Saturation field of competing exchange on the triangle-decorated martini lattice, J = (0.8, 0.6, −1, 1, 0.8)

Spins 1/2 sit on the infinite martini lattice with an extra site joined to both ends of every bond. Its 2D cell has ten sites (A1 to A3, B, C1 to C3, D1 to D3), and B(0,−1) is B shifted by (0,−1) cells. Each cell's 18 bonds form five symmetry classes:
class 1, J₁ = 0.8: A1–A2, A1–A3, A2–A3 (original bonds, making triangles)
class 2, J₂ = 0.6: A1–C1, A1–C3, A2–C1, A2–C2, A3–C2, A3–C3 (making hexagons)
class 3, J₃ = −1: A1–B(0,−1), A2–B, A3–B(−1,0) (original bonds, making three-arm stars)
class 4, J₄ = 1: A1–D3(0,−1), A2–D1, A3–D2 (making dimers)
class 5, J₅ = 0.8: B–D1, B–D2(1,0), B–D3 (making three-arm stars)
H = Σ J Sᵢ·Sⱼ − h Σ Sᶻᵢ counts each bond once, with ħ = 1. Bound h*, the least h at which the fully polarized state is a ground state.

Bounds are rounded outwards (lower ones down, upper ones up). Gaps come from the printed bounds.

Let p₁, p₂, p₃, p₄, p₅ average the singlet projector Π = 1/4 − S·S by class, and n average ν = 1/2 − Sᶻ. A cell's energy exceeds the polarized state's by −2.4 p₁ − 3.6 p₂ + 3p₃ − 3p₄ − 2.4 p₅ + 10hn. Since 0 ≤ Πᵢⱼ ≤ νᵢ + νⱼ, and the antiferromagnetic couplings sum to 3.8 at A1, 2.4 at B, 1.2 at C1 and 1.8 at D1, h* ≤ 3.8.

Give a magnon, or one flipped spin, the amplitudes u = 12, −7, −7, −7, −1, 2, −1, 4, 4, 6 on A1, A2, A3, B, C1, C2, C3, D1, D2, D3, changing sign with each step along the second axis. A bond's Π is then (Δu)²/2, and by class Σ(Δu)² is 2 × 19² = 722, 2 × 6² + 2 × 9² + 2 × 13² = 572, 25, 2 × 11² + 18² = 566 and 2 × 11² + 13² = 411. So h* ≥ (0.8 × 722 + 0.6 × 572 − 25 + 566 + 0.8 × 411)/(2 × 365) = 8953/3650 > 2.452.

This optimized state lies below the polarized one for h under its entry, by interval arithmetic.
state | h* ≥
one magnon, with Bloch phases (120°, −120°) per cell | 2.481
A search for compact bound states of two, three or four magnons found none that beats one magnon.

Spread the coefficients of −2.4 p₁ − 3.6 p₂ + 3p₃ − 3p₄ − 2.4 p₅ + 10hn over a cluster to make an operator W, perhaps with added terms whose weights cancel over equivalent places. If W ≥ 0, then summing its symmetry copies shows that no state lies below the polarized one, so h* ≤ h. Here is one of 7 clusters tried with tuned weights, the best trade-off of bound and simplicity in its size range:
I, A1 with four of its six neighbours and one further site: A1, B(0,−1), D3(0,−1), A2, A3, C2
The table has the best h at which a search by Newton's method certified each, to 0.001, with the number of free weights in brackets.
cluster | sites | equal weights | tuned weights | added pair terms | added three-site terms | gap relative to 2.481 | seconds
I | 6 | 2.712 | 2.482 (2) | 2.482 (4) | 2.482 (5) | 0.040% | 0.6

At h = 2.49, number the sites of I from 1 to 6 and share out these weights evenly:
Π, class 1, total −2.4: −1.41 over 1–4, 1–5; −0.99 over 4–5
Π, class 2, total −3.6: −3.6 over 4–6, 5–6
Π, class 3, total 3: 3 over 1–2
Π, class 4, total −3: −3 over 1–3
Π, class 5, total −2.4: −2.4 over 2–3
ν, A sites, total 7.47: 2.96 over 1; 4.51 over 4, 5
ν, B sites, total 2.49: 2.49 over 2
ν, C sites, total 7.47: 7.47 over 6
ν, D sites, total 7.47: 7.47 over 3
With 1 to 6 flipped spins, W's lowest levels are 0.0086, 0.53, 2.2, 4.6, 14, 25. Interval Cholesky factorization proves W ≥ 0.0085 outside the polarized state, where it vanishes, so h* ≤ 2.49. The table's 2.482 comes from a separate certificate at that h, with the weights tuned to seven decimals.

The best upper bound is the table's entry for I with tuned weights, whose certificate isn't printed. So 2.481 ≤ h* ≤ 2.482. The two sides are only 0.001 apart.